Consistent marginals for a spin-(½, ½, ½, 1, ½) Heisenberg strip with five sites, two triangles and one pendant spin per cell

Each cell n ∈ ℤ has spins aₙ, bₙ, cₙ, dₙ and fₙ of lengths ½, ½, ½, 1 and ½ (ħ = 1), and

H = Σₙ [−aₙ·bₙ − aₙ·cₙ − aₙ·dₙ + bₙ·dₙ + cₙ·dₙ − dₙ·fₙ + dₙ·aₙ₊₁].

Bound the ground-state energy per cell, e, by requiring a cluster's density matrix to look translation invariant.

Gaps and percentages come from the printed, rounded numbers, unless stated otherwise.

On the consecutive sites d₁, f₁, a₂, b₂, c₂, d₂, f₂, a₃ (written d₁…a₃), sharing each term equally among its copies gives

K = −a₂·b₂ − a₂·c₂ − a₂·d₂ + b₂·d₂ + c₂·d₂ − (1/2) (d₁·f₁ + d₂·f₂) + (1/2) (d₁·a₂ + d₂·a₃),

whose translates add up to H. The lowest sectors of K begin at −2.990 for total spin 0 (19 multiplets), −3.12123 for 1 (43) and −2.893 for 2 (40). So e ≥ −3.1213 (bounds are verified and rounded outwards). Averaged over translations, the true state has the same reduced density matrix (marginal) on d₁f₁a₂ and d₂f₂a₃, and minimizing ⟨K⟩ under that condition raises the bound to −3.0668. To see what matters, each row below requires one more operator to have the same mean on all its copies in the cluster. Each was picked for its gain and simplicity, from up to 13 tried at that step.

operator | copies' means in the previous optimal density matrix | e ≥ | part of the full gain so far | lost if only this row is dropped (from unrounded values)
dₙ·aₙ₊₁ | −0.93, −0.74 | −3.0864 | 64% | 3%
dₙ·fₙ | 0.492, 0.456 | −3.0742 | 86% | 28%
fₙ·aₙ₊₁ | −0.292, −0.364 | −3.0673 | 99% | 13%

The multipliers of these conditions add terms that cancel between translates. Rounded, they give the certificate

K′ = −a₂·b₂ − a₂·c₂ − a₂·d₂ + b₂·d₂ + c₂·d₂ + 0.1 d₁·f₁ − 1.1 d₂·f₂ + 0.4 d₁·a₂ + 0.6 d₂·a₃ + 0.4 f₁·a₂ − 0.4 f₂·a₃.

The lowest sectors of K′ begin at −3.024 for total spin 0, −3.0682 for 1 and −2.869 for 2. So e ≥ −3.0682. The last row's −3.0673 uses the multipliers before rounding, and the full −3.0668 uses all the conditions, in separate certificates.

Matrix-product states of bond dimension χ give e ≤ −2.797 (χ = 2), −3.017 (χ = 4), −3.041 (χ = 8), −3.05184 (χ = 16) and −3.05188 (χ = 32). The best product state found has −2.12500, so the correlation energy is about 0.92688. The table's three lower bounds impose no condition, equal means for the terms of H, and equal marginals. The gap from the third to −3.05188 is given relative to the correlation energy.

best cluster tried of each length | states | no condition | terms of H | marginals | gap | time
a₁…a₂ | 96 | −3.0742 | −3.0742 | −3.0742 | 2.4% | 0.1 s
a₁…b₂ | 192 | −3.145 | −3.073 | −3.073 | 2.3% | 0.2 s
d₁…a₃ | 576 | −3.1213 | −3.0742 | −3.0668 | 1.6% | 0.3 s
a₁…d₂ | 1152 | −3.219 | −3.0591 | −3.0591 | 0.78% | 0.5 s
a₁…f₂ | 2304 | −3.142 | −3.0591 | −3.0587 | 0.74% | 1 s
a₁…a₃ | 4608 | −3.063 | −3.0573 | −3.05280 | 0.099% | 7 s

Hence −3.05280 ≤ e ≤ −3.05188. The lower bound comes from the marginals on a₁…a₃, by a separate certificate that is not printed. On a₁…a₃, operators outside H close 83% of the gap left at −3.0573.

uncertified mean | optimum on 8 spins | on 11 | trial state
aₙ·bₙ | 0.044 | 0.044 | 0.044
aₙ·cₙ | 0.044 | 0.044 | 0.044
aₙ·dₙ | 0.035 | 0.012 | 0.009
bₙ·dₙ | −0.809 | −0.817 | −0.818
cₙ·dₙ | −0.809 | −0.817 | −0.818
dₙ·fₙ | 0.487 | 0.487 | 0.487
dₙ·aₙ₊₁ | −0.839 | −0.834 | −0.833
fₙ·aₙ₊₁ | −0.369 | −0.377 | −0.378

The optimum has entropy 1.64 bits on d₁…a₃ but 1.79 on d₁f₁a₂, a drop that no translation-invariant state can have. On a₁…a₃ the drop is 0.18 bits.

With coefficient g on O = bₙ·dₙ + cₙ·dₙ + dₙ·aₙ₊₁, equal marginals within a₁…a₃ and freshly optimized trial states with χ ≤ 16 give:

g | e ≥ | e ≤ | product state | gap | ⟨O⟩ at the optimum | in the trial state
0.25 | −1.428 | −1.415 | −1.375 | 33% | −0.178 | −0.011
0.5 | −1.8341 | −1.8283 | −1.5000 | 1.8% | −2.336 | −2.403
1 | −3.05280 | −3.05184 | −2.12500 | 0.10% | −2.467 | −2.469
1.5 | −4.29131 | −4.29051 | −2.83333 | 0.055% | −2.484 | −2.483
2 | −5.5351 | −5.5339 | −3.5625 | 0.061% | −2.490 | −2.490